Sharing the kinetic energy among the terms of the potential −2/r + r^(3/2) in four dimensions

In the continuum in four dimensions, H = −∇² + V(r) (ħ = 1, mass ½), with V(r) = −2/r + r^(3/2). Bound the lowest level E for ℓ = 0, ℓ = 2 and ℓ = 4 by splitting H into two one-term problems. Errors, in brackets, are relative to the kinetic energy.

Bounds are rounded outwards (lower ones down, upper ones up), and the scaled levels ε are rounded down. Errors come from the printed numbers.

Give each term a share x of T = −∇². The lowest level of a sum is at least the sum of the lowest levels, which by scaling are 4ε/x for −2/r and x^(3/7) ε for r^(3/2). Each ε is the level for coefficients of unit size. It depends on λ, where the centrifugal term is (λ² − ¼)/r². For −1/r, ε = −1/(1 + 2λ)². Validated node counts bound ε from below in the other cases. The best shares make ⟨T⟩ equal in the pieces' own ground states. Next, λ²/r² can have its own shares y, so that a piece's kinetic part is proportional to x(−d²/dr² − 1/(4r²)) + yλ²/r², and its own λ is λ√(y/x). The best y make the pieces agree on ⟨1/r²⟩ too. Moments are uncertified, as is a piece's slack, which is its energy in the true state minus its lowest level. Errors are measured from the middle of the true level's interval.

For ℓ = 0, λ = 1, and the true level has 1.78091 < E < 1.78092, ⟨T⟩ ≈ 2.12 and ⟨1/r²⟩ ≈ 1.22. With ε = −1/9 and 3.49335, equal shares give −0.8889 + 2.5955, or E ≥ 1.706 (3.5%), and ⟨T⟩ ≈ 1.78 and 2.22. Shares 0.457 and 0.543 give −0.9725 + 2.6890, or E ≥ 1.716 (3.1%), with ⟨T⟩ ≈ 2.13 and 2.12, and ⟨1/r²⟩ ≈ 1.42 and 1.09. With both kinds of share:
term | x | y | own λ | ε | level | ⟨1/r²⟩ | share of slack
−2/r | 0.28 | 0.575 | 1.4330 | −0.0669058 | −0.9558 | 1.23 | 71%
r^(3/2) | 0.72 | 0.425 | 0.76830 | 3.1334 | 2.7219 | 1.23 | 29%
This sums to E ≥ 1.766 (0.70%), so y removes 77% of the error. The radial function exp(−½(r/b)²) has ⟨H⟩ ≈ 2/b² − 1.77245/b + 1.60836b^(3/2). At b = 0.982 that is 2.0740 − 1.8049 + 1.5651, so E ≤ 1.835 (2.6%). The radial function exp(−½(r/b)^1.5) has ⟨H⟩ ≈ 1.038641/b² − 1.32928/b + 2.66667b^(3/2). At b = 0.7 that is 2.11968 − 1.89897 + 1.56177, so E ≤ 1.7825 (0.075%).

For ℓ = 2, λ = 3, and the true level has 5.460192 < E < 5.460193, ⟨T⟩ ≈ 3.04 and ⟨1/r²⟩ ≈ 0.261. With ε = −1/49 and 6.4089, equal shares give −0.163 + 4.762, or E ≥ 4.59 (29%), and ⟨T⟩ ≈ 0.327 and 4.08. Shares 0.164 and 0.836 give −0.4978 + 5.9353, or E ≥ 5.437 (0.76%), with ⟨T⟩ ≈ 3.04 and 3.04, and ⟨1/r²⟩ ≈ 0.289 and 0.257. With both kinds of share:
term | x | y | own λ | ε | level | ⟨1/r²⟩
−2/r | 0.062 | 0.19 | 5.2517 | −0.0075569 | −0.48754 | 0.260
r^(3/2) | 0.938 | 0.81 | 2.7878 | 6.11188 | 5.94650 | 0.261
This sums to E ≥ 5.4589 (0.043%), so y removes 94% of the error. The radial function r² exp(−½(r/b)^1.8) has ⟨H⟩ ≈ 3.017457/b² − 0.970587/b + 3.4138023b^(3/2). At b = 0.997 that is 3.035644 − 0.973508 + 3.398452, so E ≤ 5.46059 (0.013%).

For ℓ = 4, λ = 5, and the true level has 8.395946 < E < 8.395947, ⟨T⟩ ≈ 4.12 and ⟨1/r²⟩ ≈ 0.139. With ε = −1/121 and 9.1124, equal shares give −0.066 + 6.770, or E ≥ 6.70 (41%), and ⟨T⟩ ≈ 0.132 and 5.80. Shares 0.0896 and 0.9104 give −0.3689 + 8.7531, or E ≥ 8.384 (0.29%), with ⟨T⟩ ≈ 4.12 and 4.12, and ⟨1/r²⟩ ≈ 0.150 and 0.139. With both kinds of share:
term | x | y | own λ | ε | level | ⟨1/r²⟩
−2/r | 0.03 | 0.0988 | 9.0738 | −0.00272756 | −0.363675 | 0.140
r^(3/2) | 0.97 | 0.9012 | 4.8194 | 8.87437 | 8.759277 | 0.139
This sums to E ≥ 8.39560 (0.0084%), so y removes 97% of the error. The radial function r⁴ exp(−½(r/b)^1.8) has ⟨H⟩ ≈ 4.3420509/b² − 0.7465074/b + 4.8099905b^(3/2). At b = 1.03 that is 4.0927994 − 0.7247645 + 5.0280554, so E ≤ 8.39610 (0.0037%).